8 repelling beads joined by 9 springs

Classical beads a to h move in a plane. Each of the springs ab, ah, bc, bd, bh, de, df, dg, ef has the energy r²/2, and each of the 28 pairs of beads adds −ln r, r being their distance. Springs can cross. Enclose the lowest energy E₀.

Bounds are rounded outwards (lower ones down, upper ones up), the best c down, and energies in other dimensions up. Unless stated otherwise, gaps come from the printed bounds.

For any w > 0, −ln r ≥ m(w) − wr²/2 with m = (1 + ln w)/2, and equality at w = 1/r². Giving each pair a weight w leaves Σ m(w) plus a quadratic form in the positions, with the matrix Ω = L − L(w), where L is the springs' graph Laplacian and L(w) that of the weights. So Ω ⪰ 0 proves E₀ ≥ Σ m(w).

Equal weights. The degrees are 2, 4, 1, 4, 2, 2, 1, 2, and det(λ − L) = λ(λ − 1)²(λ − 3)²(λ − 4)(λ² − 6λ + 2). Its lowest nonzero root, 0.35425, must cover the eigenvalue 8w of L(w), so w = 0.04428 (rounded down) and E₀ ≥ −29.65.

Paths. There are 9, 10, 9 pairs at graph distances D = 1, 2, 3. Try w = c/D². By Cauchy–Schwarz a pair's r² is at most D times the sum of r² along a shortest path, so it loads each spring there by c/D, shared equally among such paths. The loads, divided by c, are
bd: 1 + 6/2 + 9/3 = 7
bc dg: 1 + 3/2 + 3/3 = 3.5
ab bh de df: 1 + 2/2 + 3/3 = 3
ah ef: 1
Loads up to 1 keep Ω ⪰ 0, so c ≈ 0.1429. The unrounded c gives m ≈ −0.4730, −1.1661, −1.5716 and E₀ ≥ −30.07. Testing Ω directly allows c = 0.2303, for −23.38.

Free weights. E is convex in the Gram matrix of the beads, so its minimum in 7 dimensions is easy to find, and its unrounded distances give the best w, here rounded down.
pairs | D | r | w | m | r in 2D
ab bh de df | 1 | 1.604 | 0.388 | 0.0266 | 1.58–1.65
ah ef | 1 | 0.932 | 1.15 | 0.5699 | 0.89
bc dg | 1 | 1.754 | 0.325 | −0.0620 | 1.74
bd | 1 | 3.133 | 0.101 | −0.6463 | 3.14
ac ch eg fg | 2 | 2.440 | 0.167 | −0.3949 | 2.16–2.73
ad be bf dh | 2 | 4.522 | 0.0489 | −1.0090 | 4.35–4.75
bg cd | 2 | 4.286 | 0.0544 | −0.9557 | 4.25
ae af eh fh | 3 | 5.863 | 0.029 | −1.2702 | 5.75–6.38
ag ce cf gh | 3 | 5.591 | 0.0319 | −1.2226 | 5.02–5.64
cg | 3 | 5.332 | 0.0351 | −1.1748 | 5.68
Ω has the diagonal 0.156, 2.646, 0.188, 2.646, 0.156, 0.156, 0.188, 0.156, and exact elimination finds only the positive pivots 0.156, 0.248, 0.007, 0.176, 0.004, 0.002, 0.0009. So E₀ ≥ −18.20. Weights of 14 digits (<0.01 s) give −18.17, and with the best of 150 descents in 2D,
−18.17 ≤ E₀ ≤ −18.05.

Relative to the spring energy, which the virial theorem fixes at 14, the gap is 83% with equal weights, 86% with paths, 38% with the best c and 0.86% with free weights. The relaxed optimum spans 5 dimensions (numerically), with Σx² = 49.4, 3.73, 3.65, 0.434, 0.434 along its principal axes. The trial has Σx² = 50.0, 7.92. Of the gap, from unrounded values, 0.1% is the quadratic form Ω, and the tangents lose 99.9%, led by the rows of ac (53.0%), ag (20.8%) and ae (8.7%). The best energies found in 1D (−15.35) and in 3D (−18.15) obey the same bound.